Cutting a C₁₇H₁₃ anion with three hexagons into fragments: lower bounds in the Hubbard model

The neutral parent is C₁₇H₁₃, with the SMILES [CH2]c1c2ccccc2cc2ccc(C=C)cc12. Its 17 carbons, numbered in that order, have one π orbital each, and the 19 bonds are 1–2–…–15, 16–17, 2–17, 3–8, 10–17 and 13–16. The Hamiltonian is H = −t Σ hᵢⱼ + U Σ nᵢ↑nᵢ↓, where hᵢⱼ = Σσ (c†ᵢσ cⱼσ + h.c.) hops along a bond. Here t = 1 and U = 4, so energies are in units of t.

We bound E₀, the lowest energy of this finite lattice model with 18 π electrons, using interacting pieces of at most six atoms.

Bounds are rounded outwards (lower ones down, upper ones up). Gaps and percentages come from the printed numbers.

From above, the best determinant found, which breaks spin symmetry with |n↑ − n↓| up to 0.87, gives −5.605 and a matrix-product state of bond dimension 200 gives E₀ ≤ −8.039, with a hopping energy of −18.6. For a lower bound, put xᵢ = nᵢ − 1 and qᵢ = xᵢ²/2. Since Σxᵢ = 1, the on-site terms equal 4Σqᵢ + 2, and any multiple μ(Σxᵢ − 1) can be subtracted. If H is cut into pieces, E₀ is at least the sum of their lowest eigenvalues, each taken over all electron numbers N and spins S (Anderson's bound).

Start with the bonds. Each term is shared equally among those of the 19 pieces that contain it. Here μ = 2.4, which leaves a constant of 4.4. Like pieces share a row.

piece | how many | N, S | energy ≥
−h₁₂ + 4q₁ + (4/3)q₂ − 2.4x₁ − 0.8x₂ | 1 | 3, 1/2 | −1.276
−h₂₃ + (4/3)(q₂ + q₃) − 0.8(x₂ + x₃) | 4 | 2, 0 | −1.442
−h₃₄ + (4/3)q₃ + 2q₄ − 0.8x₃ − 1.2x₄ | 9 | 2, 0 | −1.350
−h₄₅ + 2(q₄ + q₅) − 1.2(x₄ + x₅) | 4 | 2, 0 | −1.237
−h₁₄,₁₅ + 2q₁₄ + 4q₁₅ − 1.2x₁₄ − 2.4x₁₅ | 1 | 3, 1/2 | −1.305

So E₀ ≥ 4.4 − 1.276 − 4×1.442 − 9×1.350 − 4×1.237 − 1.305 = −21.047. The pieces' ground states disagree: ⟨q₁₄⟩ is 0.158 in {13, 14} but 0.225 in {14, 15} (the trial state has 0.105). Moving a little of a term to the piece where it contributes the higher energy raises the sum.

The next table tunes the shares, then adds a free-electron piece that spans the whole graph (its minimum is −Σ|one-electron levels|), and then lets overlapping pieces trade terms Sᵢ·Sⱼ, xᵢxⱼ and longer hops that cancel in the sum. Each entry has its own tuned μ. A piece that lies inside a larger one is dropped. A linking piece is a bond that those rings miss, with its neighbours if that makes at most six.

pieces | how many | atoms in each | equal | tuned | free piece | trades | gap/hopping energy | seconds
bonds | 19 | 2 | −21.00 | −20.76 | −14.99 | −14.99 | 37% | 1.1
stars (an atom and its neighbours) | 15 | 3–4 | −11.69 | −10.40 | −10.40 | −10.33 | 12% | 3.5
connected triples | 27 | 3 | −13.51 | −12.45 | −11.99 | −11.70 | 20% | 5.8
hexagons with linking pieces | 5 | 4–6 | −10.43 | −9.84 | −9.84 | −9.63 | 8.6% | 11
connected sets of four | 44 | 4 | −13.15 | −10.13 | −10.13 | −9.82 | 9.6% | 33
bonds with all their neighbours | 17 | 4–6 | −11.48 | −9.69 | −9.69 | −9.33 | 6.9% | 37

For the bonds with all their neighbours, the three steps remove 52%, 0% and 10% of the equal shares' gap.

Here is a whole certificate on the hexagons with linking pieces, with the shares from the column “tuned” rounded. Here μ = 1.2, which leaves a constant of 3.2. A piece's slack is its mean in the trial state less its bound.

piece | copies | N, S | energy ≥ | slack
−h₁₂ − 0.8(h₂₃ + h₂,₁₇) + 4q₁ + 3.6q₂ + 0.6(q₃ + q₁₇) − 1.2x₁ − 0.9x₂ − 0.1x₃ − 0.2x₁₇ | 1 | 4, 1 | −1.812 | 0.323
−0.2(h₂₃ + h₂,₁₇) − 0.3(h₃₈ + h₁₀,₁₇) − (h₈₉ + h₉,₁₀) + 0.4q₂ + 0.8q₃ + 1.9q₈ + 4q₉ + 1.6q₁₀ + 0.7q₁₇ − 0.3(x₂ + x₈) − 0.2(x₃ + x₁₇) − 1.2x₉ − 0.5x₁₀ | 1 | 6, 0 | −2.277 | 0.567
−(h₃₄ + h₄₅ + h₅₆ + h₆₇ + h₇₈) − 0.7h₃₈ + 2.6q₃ + 4(q₄ + q₅ + q₆ + q₇) + 2.1q₈ − 0.9(x₃ + x₈) − 1.2(x₄ + x₅ + x₆ + x₇) | 1 | 6, 0 | −3.779 | 0.299
−(h₁₀,₁₁ + h₁₁,₁₂ + h₁₆,₁₇) − 0.7(h₁₀,₁₇ + h₁₂,₁₃ + h₁₃,₁₆) + 2.4q₁₀ + 4q₁₁ + 3.5(q₁₂ + q₁₆) + 1.6q₁₃ + 2.7q₁₇ − 0.7x₁₀ − 1.2x₁₁ − 1.1(x₁₂ + x₁₆) − 0.6x₁₃ − 0.8x₁₇ | 1 | 6, 0 | −3.522 | 0.463
−0.3(h₁₂,₁₃ + h₁₃,₁₆) − (h₁₃,₁₄ + h₁₄,₁₅) + 0.5(q₁₂ + q₁₆) + 2.4q₁₃ + 4(q₁₄ + q₁₅) − 0.1(x₁₂ + x₁₆) − 0.6x₁₃ − 1.2(x₁₄ + x₁₅) | 1 | 6, 0 | −1.688 | 0.188

So E₀ ≥ 3.2 − 1.812 − 2.277 − 3.779 − 3.522 − 1.688 = −9.878. The slacks add up to 1.840, which is this certificate's gap up to rounding, and 31% of that lies in the piece on {2, 3, 8, 9, 10, 17}. The best entry in the table of all the cuts gives −9.33 ≤ E₀ ≤ −8.039.